When does the tail (r − 1)²/r⁶ outside a hard core first bind in the d wave? Pointwise and averaged bounds

Take H = −∇² − g v(r) (ħ = 1, mass ½) in the continuum in three dimensions, with v(r) = (r − 1)²/r⁶ outside a hard core at r = 1, where the wavefunction vanishes. Bound states with ℓ = 2 appear at g = g₁, g₂, …. Write the radial function at zero energy as f/r³, and bound g₁ by iterating from f₀ = 1. Compare the start 1 − 1/r², and the case of ℓ = 3.

Bounds are rounded outwards (lower ones down, upper ones up), and Temple's parameter ρ is rounded down. Errors and gaps come from the printed numbers.

Let h = Gf be the bounded solution of −h″ + 4h′/r = v f with h(1) = 0. G has a positive kernel and eigenvalues 1/gⱼ, so g₁ lies between the extremes of f/Gf for any positive f (Collatz–Wielandt). Put fₙ₊₁ = Gfₙ.

v f₀ = 1/r⁴ − 2/r⁵ + 1/r⁶
f₁ = 1/63 − 1/(14r²) + 1/(12r³) − 1/(36r⁴)
f₀/f₁ has its minimum 1/(1/63) = 63 at r = ∞, and diverges at r = 1.
v f₁ = 1/(63r⁴) − 2/(63r⁵) − 1/(18r⁶) + 19/(84r⁷) − 67/(252r⁸) + 5/(36r⁹) − 1/(36r¹⁰)
f₂ = 67927/454053600 − 1/(882r²) + 1/(756r³) + 1/(648r⁴) − 19/(4200r⁵) + 67/(16632r⁶) − 5/(3024r⁷) + 1/(3744r⁸)
f₁/f₂ has its minimum (1/63)/(67927/454053600) = 7207200/67927 ≈ 106.10 at r = ∞, and has its maximum, from the slopes, (1/252)/(571/45405360) = 180180/571 ≈ 315.55 at r = 1. Then f₃ and f₄ are found in the same way, but not written out.

G is symmetric, so aᵢ₊ⱼ = ∫₁^∞ v fᵢ fⱼ dr/r⁴ depends only on i + j, and each aₖ/aₖ₊₁ is a Rayleigh quotient above g₁.
a₀ = 1/7 − 1/4 + 1/9 = 1/252 ≈ 0.003968254
a₁ = 1/441 − 1/252 − 1/162 + 19/840 − 67/2772 + 5/432 − 1/468 = 571/45405360 ≈ 0.00001257561, a₀/a₁ = 180180/571 ≈ 315.5517
a₂ = 5953/97258281120 ≈ 6.120816×10⁻⁸, a₁/a₂ = 1223082/5953 ≈ 205.4564
a₃ ≈ 3.35387777×10⁻¹⁰, a₂/a₃ ≈ 182.4997
a₄ ≈ 1.91924722×10⁻¹², a₃/a₄ ≈ 174.7496

Temple's inequality needs a number ρ ≤ g₂. Here Tr G = ∫₁^∞ r v (1 − 1/r⁵) dr/5 = 1/63 ≈ 0.015873, so g₁ ≤ a₁/a₂ ≤ 205.5 gives g₂ ≥ 1/(1/63 − 1/205.5) ≥ 90.8, which is no use, being below g₁. Likewise Tr G² = 10727/227026800 ≈ 0.000047250 gives g₂ ≥ 205. Likewise Tr G³ = 4523/19451656224 ≈ 2.3253×10⁻⁷ gives g₂ ≥ 204. With ρ = 204, g₁ ≥ (ρaₖ₊₁ − aₖ)/(ρaₖ₊₂ − aₖ₊₁) if the numerator is positive, and k = 2 gives about (7.21095×10⁻⁹)/(5.61387×10⁻¹¹). The row for fₙ gives the extremes of fₙ₋₁/fₙ, and then Temple's lower and Rayleigh's upper bound from the unrounded moments up to a₂ₙ, each pair with its relative gap.

iterate | least ratio | greatest | gap/g₁ | Temple | Rayleigh | gap/g₁
f₁ | 63 | none | open | none | 206 | open
f₂ | 106 | 316 | 124% | 128 | 174.8 | 28%
f₃ | 133 | 206 | 43% | 163.6 | 170.4 | 4.0%
f₄ | 150 | 183 | 19% | 168.1 | 169.51 | 0.83%

A validated node count gives 169.275 < g₁ < 169.276, and g₂ ≈ 363.7. Measured from the middle of that interval, the last step divided the least ratio's error by 1.9 and Rayleigh's by 4.8. Knowing g₂ ≥ 363 would raise Temple's bound at f₂ to 167.5, and cut its error from 24% to 1.0%.

Starting instead from f₀ = 1 − 1/r²:
v f₀ = 1/r⁴ − 2/r⁵ + 2/r⁷ − 1/r⁸
f₁ = 299/23100 − 1/(14r²) + 1/(12r³) − 1/(25r⁵) + 1/(66r⁶)
f₀/f₁ has its minimum 1/(299/23100) = 23100/299 ≈ 77.258 at r = ∞, and has its maximum, from the slopes, 2/(3/1540) = 3080/3 ≈ 1026.7 at r = 1. Indeed f₀ − (23100/299)f₁ = 7z²(1 − z)(193 − 82z − 82z² + 50z³)/299 ≥ 0, with z = 1/r.
v f₁ = 299/(23100r⁴) − 299/(11550r⁵) − 193/(3300r⁶) + 19/(84r⁷) − 5/(21r⁸) + 13/(300r⁹) + 157/(1650r¹⁰) − 58/(825r¹¹) + 1/(66r¹²)
f₂ = 703/6306300 − 299/(323400r²) + 299/(277200r³) + 193/(118800r⁴) − 19/(4200r⁵) + 5/(1386r⁶) − 13/(25200r⁷) − 157/(171600r⁸) + 29/(51975r⁹) − 1/(9900r¹⁰)
f₁/f₂ has its minimum (299/23100)/(703/6306300) = 81627/703 ≈ 116.11 at r = ∞, and has its maximum, from the slopes, (3/1540)/(59/7567560) = 14742/59 ≈ 249.86 at r = 1.
a₀ = 1/7 − 1/4 − 1/9 + 2/5 − 1/11 − 1/6 + 1/13 = 197/180180 ≈ 0.001093351
a₁ ≈ 4.967319×10⁻⁶, a₀/a₁ = 25787300/117157 ≈ 220.1089
a₂ ≈ 2.655544×10⁻⁸, a₁/a₂ = 140236929/749711 ≈ 187.0547
So a₁/a₂ gives g₁ ≤ 188, an error of 11% instead of 22%, and f₁/f₂ lies between 116 and 250, a gap of 79% instead of 124%.

For ℓ = 3, the radial function is f/r⁴, −h″ + 6h′/r = v f with h(1) = 0, and aᵢ₊ⱼ = ∫₁^∞ v fᵢ fⱼ dr/r⁶. From f₀ = 1:
v f₀ = 1/r⁴ − 2/r⁵ + 1/r⁶
f₁ = 23/1980 − 1/(18r²) + 1/(15r³) − 1/(44r⁴)
f₀/f₁ has its minimum 1/(23/1980) = 1980/23 ≈ 86.087 at r = ∞, and diverges at r = 1.
v f₁ = 23/(1980r⁴) − 23/(990r⁵) − 29/(660r⁶) + 8/(45r⁷) − 419/(1980r⁸) + 37/(330r⁹) − 1/(44r¹⁰)
f₂ = 76861/998917920 − 23/(35640r²) + 23/(29700r³) + 29/(29040r⁴) − 2/(675r⁵) + 419/(154440r⁶) − 37/(32340r⁷) + 1/(5280r⁸)
f₁/f₂ has its minimum (23/1980)/(76861/998917920) = 11603592/76861 ≈ 150.97 at r = ∞, and has its maximum, from the slopes, (1/495)/(139/44594550) = 90090/139 ≈ 648.13 at r = 1.
a₀ = 1/9 − 1/5 + 1/11 = 1/495 ≈ 0.002020202
a₁ = 23/17820 − 23/9900 − 29/7260 + 2/135 − 419/25740 + 37/4620 − 1/660 = 139/44594550 ≈ 3.116973×10⁻⁶, a₀/a₁ = 90090/139 ≈ 648.1295
a₂ ≈ 8.0941975×10⁻⁹, a₁/a₂ = 177792120/461693 ≈ 385.0873
a₃ ≈ 2.4779366×10⁻¹¹, a₂/a₃ ≈ 326.6507
a₄ ≈ 8.1249065×10⁻¹⁴, a₃/a₄ ≈ 304.9803
Tr G³ ≈ 5.2525×10⁻⁸ and g₁ ≤ a₁/a₂ ≤ 385.1 allow ρ = 305. That is too low for Temple's inequality at f₂, so the least value of f₁/f₂ and the quotient a₃/a₄ leave 150 ≤ g₁ ≤ 305.